The mean radius and mean inverse square radius of a donor with a central-cell attraction, for l = 1

One particle moves in the 3D continuum with H = −½∇² + V, where V = −1/r − exp(−r/5)/r. Its lowest state with angular momentum l = 1 is ψ, with energy E₀. Enclose the mean radius ⟨r⟩ and the mean inverse square radius ⟨1/r²⟩, using trial functions that are r exp(−κr) times a polynomial of n terms. Bounds are rounded outwards. Widths are taken from the printed bounds; other table entries, intermediate steps and diagnostics use unrounded values.

The bound τ is rounded up, except where it multiplies another number. The table's energies E and the margin after “within” are rounded up too.

The exponential is at most 1, so V ≥ −2/r, and the second l = 1 level is at least that Coulomb problem's, β = −2/9.

Take the radial trial function φ = (1 + r/50)g, with g = r exp(−r). Averages over the density g²r² are [rᵏ exp(−μr)] = (4/3)(k + 4)!/(2 + μ)^(k + 5). Hφ = hg, with h = 24/(25r) − 23/50 − r/100 + (−1/r − 1/50) exp(−r/5). The squared norm is 1 + 1/10 + 3/1000 = 1103/1000, while [(1 + r/50)h] ≈ 12/25 − 551/1250 − 6/125 − 3/2000 − 5000/14641 − 0.02483685 − 0.0005644739 ≈ −0.377208 and [h²] ≈ 0.129096. So E ≈ −0.34198, which before rounding leaves the variance σ² ≈ 8.7707×10⁻⁵. By Temple and Eckart, φ's angle to ψ has tan θ ≤ τ = σ/(β − E) = 0.0093652/0.11976 ≈ 0.07820.

A small angle alone does not bound an unbounded A. But expanding ⟨ψ|A|φ⟩ about either state shows that their means differ by at most τ(Δ + Δ_ψ), where Δ and Δ_ψ are the standard deviations of A in φ and ψ. For A = r, φ has ⟨A⟩ = 5621/2206 ≈ 2.548 and ⟨A²⟩ = 8592/1103, so Δ = 1.139. The gap limits ψ's spread: Aψ's excited part has the energy ½⟨A′²⟩, so Δ_ψ² ≤ ⟨A′²⟩/(2(β − E)) ≤ 2.044². So ⟨A⟩ ≤ 2.548 + 0.07820×(1.139 + 2.044) ≈ 2.797. From below, A ≥ 0 is enough (Weinhold): ⟨A⟩ ≥ ⟨ψ|A|φ⟩²/2.548 ≥ (2.548 − 0.07820×1.139)²/(2.548(1 + τ²)) ≈ 2.358.

For A = 1/r², Hardy's inequality for l = 1 gives A ≤ 8T/9. For l = 1, the kinetic energy T obeys T/2 − 2/r ≥ −1, so T ≤ 2(H + 1). The error δ = φ − ψ cos θ has ‖δ‖² ≤ τ²/(1 + τ²) = 0.00608 and, by Temple, ⟨δ|H − E₀|δ⟩ = E − E₀ ≤ σ²/(β − E) = 0.0007324. So ⟨δ|T|δ⟩ ≤ 2(0.000732 + 0.00608×0.6580) ≈ 0.00947. In φ, ⟨A⟩ = 5306/16545 ≈ 0.3207, and since √⟨A⟩ is a norm, cos θ √⟨A⟩ in ψ is within 0.0918 of 0.5663. That gives [0.225, 0.436].

Each row takes the round κ with the least τ, in a range set by a numerical estimate of ⟨r⟩, with round coefficients up to n = 2 and Ritz vectors beyond, all evaluated in exact rationals. The times leave out the search:
n | κ | ms | E | σ | τ | ⟨r⟩ in φ | in ψ | ⟨1/r²⟩ in φ | in ψ
1 | 1 | 0.3 | −0.341506 | 0.0154 | 0.130 | 2.500 | [2.18, 2.91] | 0.3333 | [0.181, 0.540]
2 | 1 | 1 | −0.341983 | 0.00937 | 0.0782 | 2.548 | [2.35, 2.80] | 0.3207 | [0.225, 0.436]
3 | 1 | 2 | −0.342224 | 0.000257 | 0.00215 | 2.612 | [2.607, 2.620] | 0.3114 | [0.3086, 0.3143]
4 | no smaller τ found | – | – | – | – | – | – | – | –
6 | 1 | 4 | −0.342224 | 1.57×10⁻⁵ | 0.000131 | 2.61255 | [2.61224, 2.61298] | 0.31140 | [0.31123, 0.31158]
8 | 1 | 8 | −0.342224 | 8.22×10⁻⁷ | 6.86×10⁻⁶ | 2.612554 | [2.612537, 2.612577] | 0.311405 | [0.311395, 0.311414]

The last intervals are 0.0015% and 0.0061% of their middles wide. Finite differences (uncertified) give ⟨r⟩ = 2.613 and ⟨1/r²⟩ = 0.3114, and the rest of the spectrum from −0.108, so β keeps 51% of the gap. The worked φ's true tan θ is 0.030, against 0.079. For ⟨r⟩, the true Δ_ψ is 1.19, against the last row's bound of 2.05.